Closed-form bounds for a 2×4 ladder in the Hubbard model

The eight sites have one orbital each, and the 10 bonds are 1–2–3–4, 5–6–7–8, 1–5, 2–6, 3–7 and 4–8. The Hamiltonian is H = −t Σ hᵢⱼ + U Σ nᵢ↑nᵢ↓, where hᵢⱼ = Σσ (c†ᵢσ cⱼσ + h.c.) hops along a bond. Here t = 1 and U = 3, so energies are in units of t.

We bracket E₀, the lowest energy of this finite lattice model with eight electrons, from the bond graph and its spectrum. Working figures are rounded, while bounds come from interval arithmetic.

Bounds are rounded outwards (lower ones down, upper ones up), and working figures to the nearest. Gaps and percentages come from the printed bounds, and a percentage after “at least” is rounded down.

The graph is bipartite, with the four sites 1, 3, 6 and 8 on one sublattice and four on the other, so by Lieb's theorem the ground state has spin 0. Its adjacency matrix A has no zero eigenvalues, and the eigenvalues are ±x, where y = x² solves y⁴ − 10y³ + 23y² − 10y + 1 = 0. So x = 2.618, 1.618, 0.618 and 0.382. Dropping the repulsion gives E₀ ≥ −2Σx ≥ −10.473.

Langer and Mattis's bound splits H − 6 by spin, into two copies of Tσ + 0.75Σsᵢ(nᵢσ − ½), where Tσ is one spin's hopping and sᵢ = 2nᵢ,−σ − 1 = ±1 is conserved. With s the diagonal matrix of those signs, each is at least −½tr√(A² + 0.5625 − 0.75(As + sA)). Changing sign on one sublattice reverses only the last term, so by concavity it can be dropped:
E₀ ≥ 6 − tr√(A² + 0.5625) ≈ 6 − 2(2.723 + 1.783 + 0.972 + 0.842) = −6.640, and the certified bound is E₀ ≥ −6.641.

Counting closed walks avoids the eigenvalues. From tr A² = 20, Jensen's inequality gives E₀ ≥ 6 − 8√(5/2 + 0.5625) ≥ −8.000. The graph has 10 bonds, 16 two-bond paths, 26 three-bond paths, four three-armed stars, three 4-cycles, eight tailed 4-cycles and two 6-cycles, so tr A⁴ = 2×10 + 4×16 + 8×3 = 108 and tr A⁶ = 2×10 + 12×16 + 6×26 + 12×4 + 48×3 + 12×8 + 12×2 = 680. The Gauss rule with these moments of y = x² has nodes at the roots of 29y² − 205y + 121, 0.650 and 6.419, with weights 5.435 and 2.565. It can only overestimate √(y + 0.5625), whose fourth derivative is negative, so E₀ ≥ −6.763, which recovers 91% of the 1.359 that Jensen lost.

For upper bounds, let the two spins fill the negative levels of −A with opposite staggered potentials ±Δ. At Δ = 1, with ω = √(x² + Δ²), each eigenvalue ±x contributes −x²/ω to the hopping energy and Δ/ω to the total staggered moment.

x | eigenvalues | ω | x²/ω | Δ/ω
2.618 | 2 | 2.802 | 2.446 | 0.357
1.618 | 2 | 1.902 | 1.376 | 0.526
0.618 | 2 | 1.176 | 0.325 | 0.850
0.382 | 2 | 1.070 | 0.136 | 0.935

The hopping energy is −8.566, and the moment per site is m = 0.6670. Each site's double occupancy is (1 − mᵢ²)/4, and uneven moments only lower the total, so this spin-density wave's repulsion is at most 6(1 − m²) ≈ 3.331, and E₀ ≤ −5.234. A self-consistent unrestricted determinant reaches −5.241, with |n↑ − n↓| = 0.70 (1, 4, 5, 8) and 0.63 (2, 3, 6, 7) on the sites in brackets.

The free determinant Φ can also be mixed with Σ(nᵢ↑ − ½)(nᵢ↓ − ½)Φ. Φ's bond orders pᵢⱼ = (sign A)ᵢⱼ are 0.447 (1–2), 0.724 (1–5), 0.724 (2–3) and 0.276 (2–6) up to symmetry. Before rounding, they have Σp⁴ = 1.440 over all pairs and Σp³ = 1.916 over bonds. By Wick's theorem the new state has norm² v = (8 + 2×1.440)/16 = 0.680, and lies (10.472 + 2×1.916)/(4v) = 5.259 above Φ. This two-state mixture has about −4.472 + 2.6295 − √(2.6295² + 9v), and gives E₀ ≤ −5.452.

A product of singlets puts the two-electron ground state on 1–5, 2–6, 3–7 and 4–8 (1.5 − √6.25 = −1.0000 each). The other six bonds average to zero, so E₀ ≤ −4.000.

With the two-state mixture, −6.641 ≤ E₀ ≤ −5.452, a gap of 22% of that state's binding energy from separate sites. A Lanczos vector over 4900 determinants reaches −5.922, so at least 39% of that gap is on the upper side. Redoing the closed-form constructions at other U, with Δ retuned (to 0, the free determinant, for U ≤ 1), gives:

U | E₀ ≥ | ≤ spin-density wave | ≤ two-state mixture | ≤ product of singlets | gap to the best of these
0.5 | −9.553 | −9.472 | −9.504 | −7.062 | 0.52%
1 | −8.781 | −8.472 | −8.598 | −6.246 | 2.1%
2 | −7.567 | −6.569 | −6.946 | −4.944 | 8.9%
4 | −5.902 | −4.290 | −4.061 | −3.313 | 38%
8 | −3.994 | −2.393 | 1.056 | −1.888 | 67%
16 | −2.323 | −1.236 | 10.704 | −0.984 | 88%